A strict-correlation bound on the ground state of four electrons hopping on 5 sites of a face-centred cubic lattice

A finite lattice model has four spin-½ electrons, at most two per site. With coordinates in units of 1/√2, the sites are A (0,2,0), B (2,2,0), C (3,0,1), D (2,1,1), E (1,2,1). The Coulomb pair energy 36/r is rounded to w = 36, 25, 21, 18, 14 at squared distances r² = 1, 2, 3, 4, 7. A pair on one site has w = 70. A uniform field, adding 2 per unit of the first coordinate, gives the rounded site energies v = A 0, B 4, C 6, D 4, E 2. With n_i counting the particles on site i, the Hamiltonian is Ĥ = T + Σ v_i n_i + W, where W is the total repulsion and T hops with amplitude −t = −5 along the bonds AE, BD, BE, CD, DE. E₀ is its lowest eigenvalue.

Bounds are rounded outwards (lower ones down, upper ones up). Gaps come from the printed numbers.

The pair energies are
   A  B  C  D  E
A 70 25 14 21 36
B    70 21 36 36
C       70 36 18
D          70 36
E             70

Upper bounds. Without hopping, the best configuration (list of occupied sites) is ABCE, with repulsion 25 + 14 + 36 + 21 + 36 + 18 = 150 and site energy 12, so E₀ ≤ 162. A trial vector from diagonalizing 100 states of least |S_z| gives E₀ ≤ 150.24, with ⟨n⟩ = A 1.02, B 0.85, C 1.00, D 0.43, E 0.70. Gaps are relative to the 11.76 that hopping gains.

Lower bounds. For any potential u, Ĥ = (T + Σ (v_i + u_i) n_i) + (W − Σ u_i n_i). The first part describes free fermions, and is at least the sum of its lowest filled levels, which are rounded down here. The second is classical, and is at least its minimum over the 45 configurations.
1. Take u = 0. The filled levels sum to −2·8.51 − 2·0.98 = −18.98. The classical minimum is 150, at ABCE. So E₀ ≥ 131.02 (gap 163%).
2. Take u = −v, which leaves bare hopping. The filled levels sum to −2·11.52 − 2·3.10 = −29.24. The classical minimum is 150 + 12 = 162, at ABCE. So E₀ ≥ 132.76 (gap 149%).
3. Take the mean field of the trial occupations, Σ_{j≠i} w_ij ⟨n_j⟩ + 35⟨n_i⟩, rounded and shifted: u = (10, 22, 0, 33, 30). The filled levels sum to 2·5.13 + 2·8.78 = 27.82. The classical minimum is 153 − 65 = 88, at ABCD (tied with ABCE and ACDE). So E₀ ≥ 115.82 (gap 293%).
4. Maximize over u, which is Kohn–Sham theory with the strictly correlated functional, and round: u = (6, 0, 0, 11, 8). The filled levels sum to −2·2.91 + 2·4.12 = 2.42. The classical minimum is 153 − 17 = 136, at ABCD (tied with ABCE and ACDE). So E₀ ≥ 138.42 (gap 101%).

Before u is rounded, mixtures of the free ground states and of the classical minima share one density, A 1.00, B 0.90, C 1.00, D 0.43, E 0.67 (uncertified). The determinant of the filled levels is itself a trial state, with energy at most 176.0, which is worse than not hopping at all. The gap of 11.82 has two sources: the trial vector lies 7.48 above step 4's sum of levels and 4.34 above its classical minimum. Eight of the vector's likeliest configurations are
configuration | repulsion W | Σu | W − Σu above its minimum | probability
ABCE | 25 + 14 + 36 + 21 + 36 + 18 = 150 | 14 | 0 | 0.476
ABCD | 25 + 14 + 21 + 21 + 36 + 36 = 153 | 17 | 0 | 0.238
ACDE | 14 + 21 + 36 + 36 + 18 + 36 = 161 | 25 | 0 | 0.146
ABBC | 25 + 25 + 14 + 70 + 21 + 21 = 176 | 6 | 34 | 0.045
ACEE | 14 + 36 + 36 + 18 + 18 + 70 = 192 | 22 | 34 | 0.022
AABC | 70 + 25 + 14 + 25 + 14 + 21 = 169 | 12 | 21 | 0.019
ACDD | 14 + 21 + 21 + 36 + 36 + 70 = 198 | 28 | 34 | 0.010
AACD | 70 + 14 + 21 + 14 + 21 + 36 = 176 | 23 | 17 | 0.0073

Changing the hopping, with u optimized anew and each gap relative to that hopping's gain:
t | E₀ ≥, with u = 0 | E₀ ≥, best u | E₀ ≤ | gap
1 | 151.7 | 158.24 | 161.44 | 571%
2 | 147.1 | 153.56 | 159.73 | 272%
5 | 131.0 | 138.42 | 150.24 | 101%
8 | 114.1 | 122.11 | 137.73 | 64%
20 | 44.9 | 53.97 | 77.95 | 29%
80 | −305.1 | −291.28 | −261.83 | 6.9%